15 pairs in 30 levels with a shell gap, with a repulsion that is offset near the Fermi level

A grain has 30 twofold levels at ε₁, …, ε₃₀ = 0, 1, 2, 3, 4, 5, 6, 7, 8, 9, 10, 11, 12, 13, 14, 16, 17, 18, 19, 20, 21, 22, 23, 24, 25, 26, 27, 28, 29, 30. With b_i† creating a pair in level i and n_i = b_i†b_i = 0 or 1, H = Σ 2ε_i n_i − Σ G_ij b_i†b_j, where G_ij = 0 if both i and j lie in 14…17, and −1 otherwise. Bound the lowest energy E of 30 electrons that are all paired (1.6×10⁸ states).

Bounds are rounded outwards (lower ones down, upper ones up). Gaps come from the printed numbers.

The best single filling of 15 levels gives E ≤ 210 + 13 = 223. Second-order perturbation theory lowers that by 1²/7 + 1²/9 + 1²/9 + 1²/9 + … (221 terms) ≈ 8.138, to 214.862, which the bounds below show to be under E. ⟨H⟩ is linear in the positive matrix P_ij = ⟨b_i†b_j⟩ of trace 15, and a single pair's energies are ≥ 0.31, 2.36, 4.39, 6.42, …, so E ≥ 15·0.31 = 4.65. Yang's cap of 15·16/30 = 8 on P's eigenvalues gives E ≥ 8·0.31 + 7·2.36 ≥ 19.00.

Projected BCS gives E ≤ 219.111, a gain of 3.889 on the single filling, and gaps are shares of that. Minimizing ⟨H⟩ under more and more conditions that every state obeys (⪰ 0 marks a Gram matrix) gives lower bounds:
(1) P ⪰ 0, ⟨n_i⟩ ≤ 1 and Σ⟨n_i⟩ = 15 (465 moments, 0.3 s): E ≥ 204.587, gap 373%. This optimum has |P(14,15)| = 0.88, above √((1 − ⟨n₁₄⟩)(1 − ⟨n₁₅⟩)) = √((1 − 1.00)(1 − 0.78)), which (2) forbids.
(2) Holes, ⟨b_i b_j†⟩ ⪰ 0 (465 moments, 0.3 s): E ≥ 218.374, gap 19%.
(3) Positive density matrices for all 435 sets of two levels (900 moments, 2 s): E ≥ 218.374, no gain to these digits.
(4) ⟨n_i n_j⟩ ⪰ 0 and Σ_j ⟨n_i n_j⟩ = 15⟨n_i⟩ (900 moments, 2 s): E ≥ 218.374, no gain to these digits. This optimum violates (5), with the eigenvalue −0.0038 at k = 18.
(5) The 60 matrices ⟨m b_i†b_j + (1 − m) b_j b_i†⟩ ⪰ 0, with m = n_k or 1 − n_k and i, j ≠ k (900 moments, 5 s): E ≥ 218.374, no gain to these digits.
At (5), dropping (2) gives 218.232, (3) gives 218.374 and (4) gives 218.374.

Some of the moments at some of these optima (uncertified), beside the trial states':
optimum | (1) | (2) | (4) | projected BCS
⟨n₁⟩ | 1.00 | 1.00 | 1.00 | 1.00
⟨n₁₂⟩ | 1.00 | 0.99 | 0.99 | 0.99
⟨n₁₃⟩ | 1.00 | 0.98 | 0.98 | 0.99
⟨n₁₄⟩ | 1.00 | 0.96 | 0.96 | 0.99
⟨n₁₅⟩ | 0.78 | 0.92 | 0.92 | 0.99
⟨n₁₆⟩ | 0.14 | 0.08 | 0.08 | 0.01
⟨n₁₇⟩ | 0.08 | 0.05 | 0.05 | 0.01
⟨n₁₈⟩ | 0.00 | 0.02 | 0.02 | 0.01
⟨n₁₉⟩ | 0.00 | 0.01 | 0.01 | 0.01
⟨n₃₀⟩ | 0.00 | 0.003 | 0.003 | 0.003
P(15,1) | −0.18 | −0.001 | −0.001 | 0.004
P(15,14) | 0.88 | 0.06 | 0.06 | 0.01
P(15,16) | 0.33 | 0.20 | 0.20 | −0.03
P(15,17) | 0.25 | 0.15 | 0.15 | −0.03
P(15,30) | 0.00 | −0.02 | −0.02 | −0.02
P's top eigenvalue | 2.50 | 1.19 | 1.19 | 1.14

So E is 218.374 to 219.111, with the lower bound from step (2), whose own certificate isn't printed. Other sectors are bounded by separate runs of step (5) and of the trial states. With levels 15 and 16 blocked by single electrons (energy 14 + 16) and 14 pairs in the rest, the total is 221.313 to 221.548. Breaking that pair changes the energy by 2.202 to 3.174, against 2 without interaction. With levels 14 and 16 blocked by single electrons (energy 13 + 16) and 14 pairs in the rest, the total is 222.274 to 222.534. Breaking that pair changes the energy by 3.163 to 4.160, against 3 without interaction.